A relativistic kinetic energy with a quadratic-plus-cubic potential on the line

(a) A particle on the line has H = √(p² + M²) + V with M = 2 and V = 2|x|³ + 4x² (ħ = c = 1). Enclose its lowest energy E₀ among odd states.
(b) As in (a), with V = 2|x|³ + 9x².

Bounds are rounded outwards (lower ones down, upper ones up), and Kato's constant is rounded down. Gaps and percentages come from the rounded numbers as printed.

(a) Writing ψ = xf(|x|) makes f a radial function in 3 dimensions, on which |p| acts as it does there. As e^(−t|p|) preserves positivity, Barta's |p| ≥ (|p|φ)/φ holds for φ > 0. On the Poisson kernel b(b² + x²)^(−2), and on its integral over b, |p| acts as −∂/∂b. Take x > 0, since all terms are even. By Cauchy–Schwarz, √(p² + M²) ≥ k|p| + M√(1 − k²) for 0 ≤ k ≤ 1.

Kato's inequality has the constant 2/π > 5/8 here, so |p| ≥ (5/8)/x. With k = 3/5 and U = V + (3/5)((5/8)/x),
  x(U − 13/8) = 2x⁴ + 4x³ − 13x/8 + 3/8 = (x − 1/3)²(2x² + 16x/3 + 10/3) + x/216 + 1/216 ≥ 0
so E₀ ≥ 13/8 + 8/5 = 129/40 > 3.22.

φ = (1/4 + x²)^(−1) gives |p| ≥ 1/(1/4 + x²). With k = 4/5 and U = V + (4/5)(1/(1/4 + x²)),
  (4x² + 1)(U − 8/3) = 8x⁵ + 16x⁴ + 2x³ − 20x²/3 + 8/15 = (x − 2/5)²(8x³ + 125x²/6 + 50x/3 + 10/3) + 47x⁴/30 + 18x³/25 ≥ 0
so E₀ ≥ 8/3 + 6/5 = 58/15 > 3.86.

φ = (4/9 + x²)^(−2) gives |p| ≥ (2 − 3x²/2)/(4/9 + x²). With k = 4/5 and U = V + (4/5)((2 − 3x²/2)/(4/9 + x²)),
  (9x² + 4)(U − 46/15) = 18x⁵ + 36x⁴ + 8x³ − 112x²/5 + 32/15 = x(x − 5/12)²(18x² + 51x + 379/8) + (329/40)(x − 1/2)² + x/5760 + 37/480 ≥ 0
so E₀ ≥ 46/15 + 6/5 = 64/15 > 4.26.

Upper bound. The state f = e^(−a²x²/2) has ⟨H⟩ ≤ √(3a²/2 + 4) + 8/(√π·a³) + 6/a², by concavity of the root. That is least near a = 2.56, and a = 5/2 gives E₀ ≤ √214/4 + 64/(125√π) + 24/25 < 4.91.

So 4.26 ≤ E₀ ≤ 4.91, a gap of 24% of the height above M + min V (2.76). Numerically (uncertified) E₀ ≈ 4.764. On the same scale the lower bounds 3.22, 3.86 and 4.26 miss it by 56%, 33% and 18%, and the upper by 5.3%.

(b) Kato's inequality has the constant 2/π > 5/8 here, so |p| ≥ (5/8)/x. With k = 4/5 and U = V + (4/5)((5/8)/x),
  x(U − 5/2) = 2x⁴ + 9x³ − 5x/2 + 1/2 = x(x − 1/3)²(2x + 31/3) + (20/3)(x − 197/720)² + 71/77760 ≥ 0
so E₀ ≥ 5/2 + 6/5 = 37/10 = 3.7.

φ = (1/9 + x²)^(−1) gives |p| ≥ (2/3)/(1/9 + x²). With k = 4/5 and U = V + (4/5)((2/3)/(1/9 + x²)),
  (9x² + 1)(U − 17/5) = 18x⁵ + 81x⁴ + 2x³ − 108x²/5 + 7/5 = (x − 1/3)²(18x³ + 93x² + 62x + 656/75) + (49/75)(x − 17/21)² ≥ 0
so E₀ ≥ 17/5 + 6/5 = 23/5 = 4.6.

φ = (1/4 + x²)^(−2) gives |p| ≥ (3/2 − 2x²)/(1/4 + x²). With k = 4/5 and U = V + (4/5)((3/2 − 2x²)/(1/4 + x²)),
  (4x² + 1)(U − 23/6) = 8x⁵ + 36x⁴ + 2x³ − 191x²/15 + 29/30 = (x − 2/5)²(8x³ + 212x²/5 + 866x/25 + 73/375) + 8(x − 101/300)² + 809/28125 ≥ 0
so E₀ ≥ 23/6 + 6/5 = 151/30 > 5.03.

Upper bound. The state f = e^(−a²x²/2) has ⟨H⟩ ≤ √(3a²/2 + 4) + 8/(√π·a³) + 27/(2a²), by concavity of the root. That is least near a = 3.07, and a = 3 gives E₀ ≤ √70/2 + 8/(27√π) + 3/2 < 5.86.

So 5.03 ≤ E₀ ≤ 5.86, a gap of 23% of the height above M + min V (3.65). Numerically (uncertified) E₀ ≈ 5.651. On the same scale the lower bounds 3.70, 4.60 and 5.03 miss it by 53%, 29% and 17%, and the upper by 5.7%.